Delsarte–Yudin and Cohn–Woo three-point bounds for 17 particles on the sphere S⁸ with the Yukawa repulsion exp(−3r)/r

N = 17 classical particles lie on the unit sphere in ℝ⁹, and r is the chord between two. The energy E sums exp(−3r)/r over all 136 pairs, and E₀ is its minimum.

Bounds are rounded outwards (lower ones down, upper ones up). The percentages that pairs and triples leave or close come from the printed bounds.

Write exp(−3r)/r as f(t), with t = x·y = 1 − r²/2. The zonal polynomials of S⁸ are P₁ = t, P₂ = (9t² − 1)/8, P₃ = (11t³ − 3t)/8, P₄ = (143t⁴ − 66t² + 3)/80, … By the addition theorem, each structure factor S_k = 1 + (2/17) Σ_pairs P_k(t) is a sum of squares. For h = Σ c_k P_k,
E = 144.5 c₀ − 8.5 h(1) + Σ_pairs (f − h) + 8.5 Σ_(k≥1) c_k S_k,
so E₀ ≥ 144.5 c₀ − 8.5 h(1) if h ≤ f and c₁, c₂, … ≥ 0.

Where should h touch f? The uniform moments are ⟨t^j⟩ = 0, 1/9, 0, … If S₁ to S_m vanished, a particle's 16 partners would have Σ t^j = 17⟨t^j⟩ − 1 = −1, 8/9, −1, … up to j = m. Rule m, the Gauss or Radau quadrature for these sums, puts w partners at each root t of a polynomial. As f's derivatives are nonnegative, its Hermite interpolant there is an h ≤ f. Each has c_k ≥ 0, and proves E₀ ≥ 8.5 Σ w f. The last column is the rule's own 1 + Σ w P_(m+1)(t), which no real configuration can make negative. All entries are calculated from the unrounded t and w.
m | polynomial | t (w) | f(t) | lower bound | S_(m+1)
1 | 16t + 1 | −1/16 (16) | 0.008651 | 1.176 | −0.93
2 | (t + 1)(135t + 1) | −1 (0.89), −0.007 (15.11) | 0.001239, 0.009966 | 1.28948 | 0.15
At m = 3, 63t² + 72t + 1 has a root outside (−1, 1). Rule 2 has S₄ = 2.5, S₅ = 0.091, S₆ = 1.7, S₇ = 0.12, S₈ = 2.0, and nothing negative up to k = 14, so by duality those degrees add nothing.

For an explicit h of degree 2, round the nodes to −1, 0, 0 (doubled where h is tangent). Calculated unrounded and shown to 7 decimals, f's divided differences are
order 0: 0.0012394, 0.0101608, 0.0101608
order 1: 0.0089215, 0.0266348
order 2: 0.0177134
h = 0.0012394 + 0.0089215(t + 1) + 0.0177134(t + 1)t
= 0.0101608 + 0.0266348t + 0.0177134t²
= 0.012129 + 0.0266348 P₁ + 0.0157452 P₂.
Here f − h = (t + 1)t² f⁽³⁾(ξ)/6 ≥ 0, h(1) = 0.054509 and E₀ ≥ 1.2893.

Could real particles follow rule 2? Call its shells A, B. The polynomials ℓ_a = Σ ℓ_ak P_k that are 1 on shell a and 0 on the others are −0.0075 − 1.0075 P₁, 1.0075 + 1.0075 P₁. Sums of their products would be uniform averages, so a pair in shell c, at t, would carry 17 Σ ℓ_ak ℓ_bk P_k(t)/n_k − ℓ_a(1)δ_bc − ℓ_b(1)δ_ac triangles with the other sides a and b, where n_k = 1, 9 counts harmonics. The table uses the unrounded t and ℓ.
ab on c | Gram determinant | count
AA on A | −4 | 0.114
AB on A | −1.015 | −0.226
BB on A | −0.0002 | 15.337
AA on B | −1.015 | −0.013
AB on B | −0.0002 | 0.901
BB on B | 1 | 13.211
The count is negative for AB on A and AA on B. The count is positive, although a negative determinant forbids the triangle, for AA on A, BB on A and AB on B.

For three distinct particles x, y, z let u = x·y, v = x·z, p = y·z − uv and q = (1 − u²)(1 − v²). The zonal polynomials of the azimuths about x become Q₀ = 1, Q₁ = p, Q₂ = (8p² − q)/7, Q₃ = (10p³ − 3pq)/7, Q₄ = (40p⁴ − 20p²q + q²)/21, Q₅ = (56p⁵ − 40p³q + 5pq²)/21, … Averaged over triples, M_k[i, j] = 15⟨u^i v^j Q_k⟩ + ⟨u^(i+j) (1 − u²)^k⟩ is positive semidefinite, by the same addition theorem, and the Gram determinant requires q ≥ p². A semidefinite program adds this up to total degree D, and interval arithmetic verifies its bound.
D | moments | nearest shells t (w) with w > 0.06, uncertified | lower bound | seconds
4 | 10 | −1 (0.9), −0.2 (0.2), −0.005 (14.9) | 1.29146 | 0.1
6 | 22 | −0.98 (0.9), −0.06 (1.5), 7×10⁻⁵ (13.6) | 1.29351 | 0.3
8 | 40 | −1 (0.4), −0.97 (0.5), −0.49 (0.1), −0.004 (14.9) | 1.29556 | 0.5
10 | 66 | −1 (0.8), −0.93 (0.1), −0.19 (0.5), 0.0002 (14.6) | 1.29605 | 1.3
12 | 101 | −1 (0.8), −0.92 (0.1), −0.22 (0.5), −0.002 (12.2), 0.01 (2.4) | no gain | 3.7
14 | 146 | −1 (0.8), −0.92 (0.1), −0.21 (0.5), 0 (14.6) | no gain | 3.3

The best of 1000 numerical descents has, numerically, 2 kinds of site (16 + 1). Its pairs lie at t = −0.993 (×8), −0.058 (×16), 0.003 (×112), where f = 0.001254, 0.008747, 0.01025 (at the unrounded t). Its verified energy gives 1.29605 ≤ E₀ ≤ 1.29814. Random positions average 2.555, so the correlation energy (the amount that the upper bound saves) is 1.257. Pairs alone leave 0.69% of the correlation energy. Triples close 22.9% of that at D = 4, 46.5% at D = 6, 70.2% at D = 8, 75.9% at D = 10, 75.9% at D = 12 and 75.9% at D = 14, leaving 0.17%.

At D = 6 the gain over pairs (uncertified) falls to 18% without M₁ and 30% without M₂. It stays above 95% without any one of q ≥ p², M₀ and M₃. At D = 14, S₁ to S₄ are 0.0015, 0.019, 0.17, 2.4 in the relaxed optimum and 0.00029, 0.052, 0.11, 2.5 in the trial. On the trial, the certificate's slack comes from M₂ (87%), M₀ (9%) and smaller terms (4%). No pair's slack can exceed the gap, so interval bounds on it show that a ground state has every r in [0.58, 0.75] or [0.82, 2].